Counting the vibrational levels of ⁷⁹Br⁻–³He

Let ρ = r/(4.2 Å) > 0 be the scaled separation in ⁷⁹Br⁻–³He, and u = 1/ρ. Without rotation, in cm⁻¹,

H = −B d²/dρ² + V, B = 0.329, V = −37.6u⁴ + 5.5u⁶ − 161.1u⁸ + 255.7u¹⁰ − 111.1u¹² + 16.3u¹⁴.

B belongs to the reduced mass 2.905 daltons. V was fitted to counterpoise-corrected CCSD(T) energies in a diffuse triple-zeta basis from 3.6 to 7.8 Å (rms error 0.09% of the depth), so its coefficients are not the true long-range constants. The rounded numbers define H, whose continuum starts at 0.

Bound the number N of negative eigenvalues, and the scattering length of this model. All claims are about this model, not about experiment.

Bounds on the scattering length, and figures marked "at least" or "at most", are rounded outwards (lower ones down, upper ones up).

The substitution ψ(ρ) = ρφ(u) turns ⟨H⟩/B into ∫(φ′² + qφ²)du, where bound states have φ(0) = 0, and

q = V/(Bu⁴) ≈ −114.3 + 16.72u² − 489.7u⁴ + 777.2u⁶ − 337.7u⁸ + 49.54u¹⁰.

The long tail is now a finite well, since q ≥ 0 beyond u ≈ 1.13295. Bargmann's bound is the integral of u|q| over that well, about 73.35 − 6.89 + 172.59 − 263.71 + 117.66 − 18.46 = 74.54, so N ≤ 74.

The curve Au⁶ − Cu⁴ is solvable at zero energy, by u·exp(−√(A/B)u²/2) times Laguerre polynomials, and gains a level each time C/√(AB) passes 3, 7, 11, …. It lies under V for A = 53 and C = 88.12, as 50.52 − 47.5u² − 161.1u⁴ + 255.7u⁶ − 111.1u⁸ + 16.3u¹⁰ ≥ 0. Then C/√(AB) = 21.10, so N ≤ 5.

By Sturm's oscillation theorem, N is the number of nodes of the solution of φ″ = qφ that decays into the repulsive wall; it need not vanish at u = 0. Enclose q between staircases and integrate from a point beyond which q ≥ 0. The higher staircase, started with φ = 0, raises H and can only lose nodes. The lower one, started with φ′ = 0, can only gain them. On 6 steps of 0.19, with the phase 0.19√(−q) of each step in units of π:

u | q at most | phase | nodes so far | q at least | phase | nodes so far
1.14 to 0.95 | 7 | – | 0 | −122 | 0.67 | 1
0.95 to 0.76 | −121 | 0.67 | 1 | −153 | 0.75 | 1
0.76 to 0.57 | −137 | 0.71 | 1 | −153 | 0.75 | 2
0.57 to 0.38 | −119 | 0.66 | 2 | −138 | 0.71 | 3
0.38 to 0.19 | −114 | 0.65 | 3 | −120 | 0.66 | 4
0.19 to 0 | −114 | 0.65 | 3 | −115 | 0.65 | 4

These staircases give 3 ≤ N ≤ 4. Once the two counts agree, no level crosses zero between the staircases, and the scattering length −4.2φ′(0)/φ(0) Å lies between theirs. Starting from u = 1.6:

steps | N | scattering length (Å) | time
16 | 3 to 4 | no bound | 50 ms
64 | 4 | [60, 149] | 200 ms
256 | 4 | [78, 101] | 20 ms
1024 | 4 | [86.1, 91.2] | 60 ms
4096 | 4 | [88.0, 89.3] | 300 ms

So ⁷⁹Br⁻–³He has exactly 4 vibrational levels in this model. Bargmann's integral is 18.6 times that, and the solvable curve has 1 too many. The semiclassical count, the integer part of ∫√(−q)du/π + 1/4 = 4.149, is right. Gribakin and Flambaum's estimate of the length is −44.8999 tan 3.6490566π = 88.77 Å, which is not excluded. Some other isotopes, with 4096 steps:

pair | B | semiclassical | N | scattering length (Å)
⁸¹Br⁻–³He | 0.3286 | 4.15 | 4 | [86.4, 87.7]
⁷⁹Br⁻–⁴He | 0.2509 | 4.71 | 4 | [−41.50, −40.96]

Gaps and ratios use the printed bounds unless stated. Intermediate decimals and uncertified values are each rounded from full precision.